He⁺ in a spherical cavity with a screening cloud and a Robin wall: local-energy bounds

In atomic units, H = −½∇² − 2/r + 1 − (4/27)r² acts in the 3D continuum region r < 1.5, with ∂ψ/∂r = 0.25ψ at r = 1.5. The terms after the first two are the potential of a uniform cloud of charge −1 that fills the ball. Bound E, the lowest level with ℓ = 1, from both sides. Levels are counted within that sector.

Bounds are rounded outwards (lower ones down, upper ones up). Gaps come from the printed numbers.

Put r = 1.5x and write the radial function as r f(x). On 0 < x < 1,
  Hf = [−2x f″ − 8f′ − (12 − 9x + 3x³)f]/(9x).
The boundary condition is f′(1) = −(5/8)f(1). If f > 0 inside, E lies between the extremes of the local energy e = Hf/f (Barta). For e to stay finite, f needs f′(0) = −(3/2)f(0) (the cusp).

For f = a₀ + a₁x + a₂x² that means 3a₀ + 2a₁ = 0 and 5a₀ + 13a₁ + 21a₂ = 0, so f = 42 − 63x + 29x². Then e = (554 − 915x + 135x² + 189x³ − 87x⁴)/(378 − 567x + 261x²), which is least at x = 1 and greatest at x = 0, so −31/18 ≤ E ≤ 277/189.

Degree 3 allows:
  f = 24 − 36x + 29x² − 9x³,
  f′ = −36 + 58x − 27x²,
  f″ = 58 − 54x,
  9x·Hf = 68x − 348x² + 297x³ + 27x⁴ − 87x⁵ + 27x⁶,
  e = (68 − 348x + 297x² + 27x³ − 87x⁴ + 27x⁵)/(216 − 324x + 261x² − 81x³).
Expand both polynomials in x^j(1 − x)^(5 − j):
j | numerator | denominator | ratio
0 | 68 | 216 | 0.315
1 | −8 | 756 | −0.011
2 | −415 | 1125 | −0.369
3 | −490 | 918 | −0.534
4 | −194 | 405 | −0.479
5 | −16 | 72 | −0.222
The denominators are positive, so f has no other zero and e is a weighted mean of the ratios. Rows 3 and 0 prove −0.534 ≤ E ≤ 0.315.

Degree 7 does better:
  f = 4596 − 6894x + 6908x² − 4613x³ + 2234x⁴ − 786x⁵ + 174x⁶ − 19x⁷,
  f′ = −6894 + 13816x − 13839x² + 8936x³ − 3930x⁴ + 1044x⁵ − 133x⁶,
  f″ = 13816 − 27678x + 26808x² − 15720x³ + 5220x⁴ − 798x⁵,
  9x·Hf = −14068x + 21126x² − 21364x³ + 15237x⁴ − 9978x⁵ + 7337x⁶ − 4908x⁷ + 2187x⁸ − 522x⁹ + 57x¹⁰,
  e = (−14068 + 21126x − 21364x² + 15237x³ − 9978x⁴ + 7337x⁵ − 4908x⁶ + 2187x⁷ − 522x⁸ + 57x⁹)/(41364 − 62046x + 62172x² − 41517x³ + 20106x⁴ − 7074x⁵ + 1566x⁶ − 171x⁷).
Expand both polynomials in x^j(1 − x)^(9 − j):
j | numerator | denominator | ratio
0 | −14068 | 41364 | −0.340103
1 | −105486 | 310230 | −0.340025
2 | −358804 | 1054908 | −0.340128
3 | −724495 | 2130975 | −0.339983
4 | −956712 | 2813904 | −0.339995
5 | −855486 | 2515365 | −0.340104
6 | −516996 | 1520010 | −0.340127
7 | −203304 | 597816 | −0.340078
8 | −47144 | 138600 | −0.340144
9 | −4896 | 14400 | −0.340000
Rows 8 and 3, rounded outwards, prove −0.340145 ≤ E ≤ −0.339982. Subdivision sharpens that to −0.340103 ≤ E ≤ −0.340000, with e least at x = 0.

The next level in the sector is Δ ≈ 5.96 higher. Polynomials fitted to flatten e about a numerical solution's energy, checked exactly, give:
degree | lower | upper | gap/Δ | seconds
4 | −0.390 | −0.290 | 0.017 | 0.006
6 | −0.34032 | −0.33984 | 8.1e-5 | 0.01
8 | −0.3400746 | −0.3400679 | 1.1e-6 | 0.01
10 | −0.340071237 | −0.340071168 | 1.2e-8 | 0.02

At E ≈ −0.3401 the eigenfunction's series begins 1 − 1.5x + 1.50x² − 1.00x³ + 0.485x⁴ − 0.168x⁵, and f/4596 begins 1 − 1.5x + 1.50x² − 1.00x³ + 0.486x⁴ − 0.171x⁵. The printed f of degree 7 has ⟨r⟩ ≈ 1.191, against 1.191 for the eigenfunction (both uncertified). Its bounds are 1.7e-5 Δ apart, while its mean energy agrees with E to 1e-8 Δ.

Local-energy bounds on the same level with ∂ψ/∂r = −σψ at r = 1.5:
σ | lower | upper
0 | −0.0432 | −0.0431
0.7 | 0.6093 | 0.6094
7 | 2.2274 | 2.2275
∞ (ψ = 0) | 2.8117 | 2.8118
The level crosses zero between σ = 0 and 0.7.